An electron in a nanocrystal of tetrahedral symmetry with 18 facets

In nm, the crystal is cut out by x ≤ 3 and 2x + y + z ≤ 7, with their images under permutations of x, y and z and changes of two signs. Bound the lowest eigenvalue λ of the continuum −∇² with hard walls, and the confinement energy 38.1λ/m meV for an effective mass of m = 0.1 electron masses.

Bounds are rounded outwards (lower ones down, upper ones up). Gaps, percentages and energies in meV come from the printed bounds.

facet | copies | corners | area | distance from (0, 0, 0) | copies×area/distance
x = 3 | 6 | (3, 2, −3), (3, 3, −3), (3, 3, −2), (3, −2, 3), (3, −3, 3), (3, −3, 2) | 11 | 3 | 22
2x + y + z = 7 | 12 | (3, 3, −2), (7/4, 7/4, 7/4), (3, −2, 3) | 25√6/8 | 7√6/6 | 225/7

The volume is 66 + 175/2 = 307/2, and a ball of that volume has a lower level (Faber–Krahn), so λ ≥ 0.8945. A trial state that is constant on scaled copies of the surface gives λ ≤ π²Σ(area/distance)/(3×volume) ≈ π²×54.143/(3×153.50), at most 1.161.

The section at height z or −z has the area S = 92/3 − 4z²/3 for 0 ≤ z ≤ 7/4, 43/3 + 56z/3 − 20z²/3 for 7/4 ≤ z ≤ 2 and 17 + 16z − 6z² for 2 ≤ z ≤ 3. By Faber–Krahn in the plane it costs at least V = (2.4048255…)²π/S, so the lowest level of −f″ + Vf is a lower bound. With each slab's least V, integrate −f″ + Vf = 0.896f downwards from f(3) = 0:

down to z | largest S | V ≥ | −f′/f
2.8 | 14.76 | 1.23 | 5.02
2.6 | 18.04 | 1.00 | 2.52
2.4 | 20.84 | 0.871 | 1.67
2.2 | 23.16 | 0.784 | 1.24
2 | 25.00 | 0.726 | 0.963
1.8 | 26.333 | 0.689 | 0.772
1.6 | 27.25 | 0.666 | 0.629
1.4 | 28.05 | 0.647 | 0.514
1.2 | 28.747 | 0.632 | 0.418
1 | 29.33 | 0.619 | 0.334
0.8 | 29.81 | 0.609 | 0.259
0.6 | 30.19 | 0.601 | 0.190
0.4 | 30.45 | 0.596 | 0.125
0.2 | 30.61 | 0.593 | 0.063
0 | 30.67 | 0.592 | 0.0015

With no node and f still growing at the middle, λ ≥ 0.896. Among states even under x ↔ y and x ↔ −y, Liu's Crouzeix–Raviart bound (12190 faces) puts the first two levels above 0.921 and 1.69. Given the second, Lehmann–Goerisch turns each Ritz upper bound into a lower one, here with polynomials on 80 tetrahedra:

degree | functions | lower | upper | gap/upper | time
2 | 88 | 0.959 | 1.020 | 6.0% | 20 ms
3 | 317 | 0.9920 | 0.9959 | 0.39% | 50 ms
4 | 776 | 0.99393 | 0.99470 | 0.077% | 0.1 s
6 | 2704 | 0.99436 | 0.99448 | 0.012% | 0.5 s

With 0.99436 ≤ λ ≤ 0.99448, the energy is 378.851 to 378.897 meV, of which Faber–Krahn proves 90% and the slices 90%. The lowest level that is odd under x ↔ y lies in [1.9622, 1.9656], by the same method, so it is 368.7 to 370.1 meV higher.